The magnetization curve of the spin-(½, 3/2, ½) Heisenberg isosceles triangular tube

Each cell n ∈ ℤ has spins aₙ, bₙ and cₙ of lengths ½, 3/2 and ½ (ħ = 1), and

H = H₀ − h Sᶻ_total, with H₀ = Σₙ [aₙ·aₙ₊₁ + bₙ·bₙ₊₁ + cₙ·cₙ₊₁ + 0.75 (aₙ·bₙ + bₙ·cₙ) + 2 aₙ·cₙ].

Bound M, the ground state's Sᶻ per cell, for h ≥ 0.

Bounds on energies, M and h are rounded outwards (lower ones down, upper ones up). Widths come from the printed bounds.

Let e(h) be the ground-state energy per cell. At h = 4.8, the translates of

K = a₂·a₃ + b₁·b₂ + c₁·c₂ + 0.75 a₂·b₂ + 0.25 b₁·c₁ + 0.5 b₂·c₂ + 2 a₂·c₂ − 4 aᶻ₂ − 0.8 aᶻ₃ − 2 bᶻ₁ − 2.8 bᶻ₂ − 2 cᶻ₁ − 2.8 cᶻ₂

add up to H. The lowest sectors of K begin at −8.237 for total Sᶻ = 1 (46 states), −8.787 for 2 (32), −8.872 for 3 (17) and −8.722 for 4 (6). So e(4.8) ≥ −8.872.

Below, L ≤ e comes in the same way from clusters of up to nine spins, with optimized weights. These are separate certificates, which are not printed, and L(4.8) = −8.649 improves on the bound from K. A matrix-product state with ⟨H₀⟩ ≤ ε and magnetization m (both rounded safely) gives e ≤ U = ε − hm, rounded up. Reversing all spins shows that M ≥ 0 for h > 0. A ground state at h is a trial state at h′, so (h′ − h)M ≤ U(h) − L(h′), and the best h′ on each side gives the last column. A cluster certificate proves M = 2.5 for h > 6.970.

h | ε | m | U | L | proved M
0 | −4.6114 | 0 | −4.6114 | −4.875 | within ±0.38
0.6 | −4.5799 | 0.0981 | −4.6387 | −4.925 | 0 to 0.57
1.2 | −4.3926 | 0.2913 | −4.7421 | −5.067 | 0 to 0.81
1.8 | −4.0219 | 0.5402 | −4.9942 | −5.317 | 0.06 to 1.02
2.4 | −3.5342 | 0.7725 | −5.3882 | −5.712 | 0.26 to 1.22
3 | −2.8826 | 1.0135 | −5.9231 | −6.208 | 0.50 to 1.45
3.6 | −2.0019 | 1.2798 | −6.6091 | −6.851 | 0.74 to 1.70
4.2 | −0.8393 | 1.5799 | −7.4748 | −7.657 | 1.05 to 1.90
4.8 | 0.057 | 1.7795 | −8.4846 | −8.649 | 1.37 to 2.06
5.4 | 0.9784 | 1.9602 | −9.6066 | −9.749 | 1.62 to 2.21
6 | 1.9764 | 2.1353 | −10.8354 | −10.949 | 1.82 to 2.33
6.6 | 3.0844 | 2.3111 | −12.1688 | −12.249 | 2.03 to 2.43
7.2 | 4.375 | 2.5 | −13.625 | −13.625 | 2.5

The trial magnetization rises at every step of this grid until it saturates.

At h = 3.6, the rows 2.4 and 4.8 give (−5.712 + 6.6091)/1.2 ≤ M ≤ (−6.6091 + 8.649)/1.2. That interval depends on the cluster (a run of sites in the order a₁, b₁, c₁, a₂, …) as follows.

best of up to three clusters of each length, by the sum of both L | L(2.4) | L(4.8) | M(3.6) | width, as a part of saturation | time
a₁…c₂ | −6.173 | −8.862 | 0.36 to 1.88 | 61% | 0.1 s
b₁…b₃ | −5.905 | −8.667 | 0.58 to 1.72 | 46% | 0.5 s
a₁…b₃ | −5.785 | −8.659 | 0.68 to 1.71 | 41% | 2 s
first table (up to 9 spins) | −5.712 | −8.649 | 0.74 to 1.70 | 38% | 2 s

The rounded table can't prove an exactly flat plateau, but it limits how wide one can be. A state of magnetization M has ⟨H₀⟩ ≥ L + hM for every row of the first table. To be a ground state it must lie at or below every trial energy, which is possible only between the fields listed here for chosen values of M.

M | ⟨H₀⟩ ≥ | lowest h | highest h
1/2 | −4.417 | (−4.417 + 4.5799)/(0.5 − 0.0981) ≥ 0.40 | (−2.8826 + 4.417)/(1.0135 − 0.5) ≤ 2.99
3/2 | −1.357 | (−1.357 + 2.8826)/(1.5 − 1.0135) ≥ 3.13 | (0.057 + 1.357)/(1.7795 − 1.5) ≤ 5.06